Lehmann's bounds on three ¹Σ⁺ levels of BH₂⁵⁺ (line with spacings R and 2R, R = 1 bohr)

Two electrons move in the continuum around fixed nuclei: H(1), B and H(2) lie on a line in that order, with spacings R and 2R, where R = 1. In atomic units Ĥ = h₁ + h₂ + 1/r₁₂, with h = −∇²/2 − 1/r_H(1) − 5/r_B − 1/r_H(2). Energies omit the nuclear repulsion, 5/1 + 5/2 + 1/3 ≈ 7.833. The point group is C∞v, of whose rotations about the z axis only multiples of 45° are used to sort the states. In the sector ¹Σ⁺ (totally symmetric), the levels are E₀ ≤ E₁ ≤ …, with each multiplet counted once. Enclose the lowest few together.

Energy bounds are rounded outwards (lower ones and ρ down, upper ones up), and certified gaps are rounded up. Heights above E₀ and their percentages come from the printed bounds.

The states of h below −1.23 are counted by the eigenvalues above 1 of its Birman–Schwinger kernel. Expanding that in 1950 Sturmians, with a bound on the rest, shows that eigenvalue number 31 is at most 0.933, so there are only 30: 10×σ + 6×π + 3×δ + φ. Gaussian orbitals |i⟩ approximate those, and 5×σ + 3×π + δ more allow for correlation. Bounds on their residuals prove h ≥ Σ eᵢ|i⟩⟨i| − 1.23(1 − P), where P projects on all 43. These are the main ones used below, with their radius about the centre of charge, their mean inverse distance from each kind of centre (which shows where they sit) and their e:

orbital | √⟨r²⟩ | ⟨1/r_H(1)⟩ | ⟨1/r_B⟩ | ⟨1/r_H(2)⟩ | e
1σ | 0.377 | 1.01 | 5.00 | 0.50 | −14.006
2σ | 1.14 | 1.70 | 1.32 | 0.40 | −5.028
3σ | 1.18 | 0.60 | 1.26 | 0.70 | −4.389
4σ | 1.9 | 0.56 | 0.68 | 1.14 | −2.893
5σ | 2.0 | 0.81 | 0.76 | 0.47 | −2.474
6σ | 2.5 | 0.61 | 0.65 | 0.37 | −2.264
7σ | 2.5 | 0.53 | 0.49 | 0.62 | −1.740

Without repulsion a configuration has its bare energy, the sum of its e. A state with an electron outside P is only known to lie above −14.006 − 1.23 = −15.236, a ceiling on every bound from these orbitals. Bazley's projection restores part of the repulsion: by Cauchy–Schwarz, 1/r₁₂ is at least the operator that is (Q r₁₂ Q)⁻¹ on a set Q of configurations and 0 elsewhere, so that replacement lowers every level.

Alone in Q, a configuration is lifted by 1/⟨r₁₂⟩, which is less than its true ⟨1/r₁₂⟩, while the others stay at their bare energies. The lowest few are:

sector | configuration | bare | ⟨r₁₂⟩ | bare + 1/⟨r₁₂⟩ | ⟨1/r₁₂⟩
¹Σ⁺ | (1σ)² | −14.006 − 14.006 = −28.012 | 0.4376 | −25.73 | 3.12
¹Σ⁺ | 1σ 2σ | −14.006 − 5.028 = −19.034 | 0.9934 | −18.03 | 1.34
¹Σ⁺ | 1σ 3σ | −14.006 − 4.389 = −18.395 | 1.175 | −17.54 | 1.20
¹Σ⁺ | 1σ 4σ | −14.006 − 2.893 = −16.899 | 1.851 | −16.36 | 0.672
¹Σ⁺ | 1σ 5σ | −14.006 − 2.474 = −16.480 | 1.847 | −15.94 | 0.772
¹Σ⁺ | 1σ 6σ | −14.006 − 2.264 = −16.270 | 2.286 | −15.83 | 0.618
¹Σ⁺ | 1σ 7σ | −14.006 − 1.740 = −15.746 | 2.456 | −15.34 | 0.484

That projection supplies a ρ ≤ Eₙ. Take the lowest n Ritz functions ψ of K correlated Gaussians, with upper bounds λ and residuals r = (Ĥ − λ)ψ. If their matrix of (Ĥ − x)(Ĥ − ρ) has k negative eigenvalues, then at least k levels lie between x and ρ, so Eₙ₋ₖ > x. That is Lehmann's bound. Even with half its kinetic energy, h is certified to stay above −29. So with T the electrons' kinetic energy and any s > 0, Ĥ + c ≥ (T + s)/2 for c = 58 + s/2. Dividing the product by Ĥ + c gives a weighted bound, in which (ρ + c)μ takes the place of ‖r‖² when x is near λ, for a certified μ ≥ 2⟨r|(T + s)⁻¹|r⟩. For comparison, "one by one" estimates the gap from applying that to single functions from the top down, each taking as its ρ the better of the result for the level above and Bazley's bound on it.

¹Σ⁺ has 15·16/2 (σ⊗σ) + 9·10/2 (π⊗π) + 4·5/2 (δ⊗δ) + 1·2/2 (φ⊗φ) = 176 configurations. With Q made from the lowest orbitals:

orbitals | size of Q | E₀ ≥ | E₁ ≥ | E₂ ≥ | E₃ ≥
1 | 1 | −25.728 | −19.034 | −18.395 | −16.899
2 | 3 | −25.703 | −18.395 | −18.010 | −16.899
4 | 4 | −25.697 | −18.395 | −18.008 | −16.899
5 | 7 | −25.650 | −18.008 | −17.506 | −16.899
7 | 16 | −25.642 | −17.982 | −17.481 | −16.329
12 | 25 | −25.625 | −17.963 | −17.462 | −16.329
18 | 47 | −25.620 | −17.961 | −17.458 | −16.308
30 | 83 | −25.610 | −17.949 | −17.450 | −16.307
35 | 126 | −25.528 | −17.897 | −17.409 | −16.285
43 | 176 | −25.257 | −17.839 | −17.350 | −16.261

Take n = 3, ρ = −16.261, s = 20 and c = 68. In brackets is each Ritz value's gap to its weighted lower bound, with both rounded outwards:

K | λ₀ | λ₁ | λ₂ | seconds
12 | −24.974 (3.127) | −17.606 (8.365) | −17.150 (8.629) | 0.4
24 | −25.025 (0.182) | −17.757 (2.272) | −17.283 (1.898) | 1.1
48 | −25.035 (0.027) | −17.791 (0.339) | −17.310 (0.438) | 3.2
96 | −25.0376 (0.0025) | −17.795 (0.027) | −17.315 (0.044) | 9.1
192 | −25.03777 (0.00028) | −17.7956 (0.0039) | −17.3157 (0.0043) | 27
384 | −25.037785 (0.000038) | −17.79571 (0.00047) | −17.31573 (0.00076) | 100

At K = 384, the certified gaps compare with the estimates from the matrix's diagonal alone:

level | ‖r‖²/(ρ − λ) | unweighted gap | μ(ρ + c)/(ρ − λ) | weighted gap | one by one
E₀ | 3.66/8.776785 ≈ 0.42 | 0.43 | 6.24×10⁻⁶·51.739/8.776785 ≈ 3.7×10⁻⁵ | 0.000038 | 4.3×10⁻⁵
E₁ | 2.75/1.53471 ≈ 1.8 | 2.8 | 1.37×10⁻⁵·51.739/1.53471 ≈ 0.00046 | 0.00047 | 0.0014
E₂ | 3.43/1.05473 ≈ 3.3 | 2.3 | 1.53×10⁻⁵·51.739/1.05473 ≈ 0.00075 | 0.00076 | 0.00075

level | leading configurations (uncertified) | best enclosure | height above E₀
E₀ | (1σ)² 98% | [−25.037823, −25.037785] | —
E₁ | 1σ 2σ 96% | [−17.79618, −17.79571] | [7.241605, 7.242113] (±0.0035%)
E₂ | 1σ 3σ 93% | [−17.31649, −17.31573] | [7.721295, 7.722093] (±0.0052%)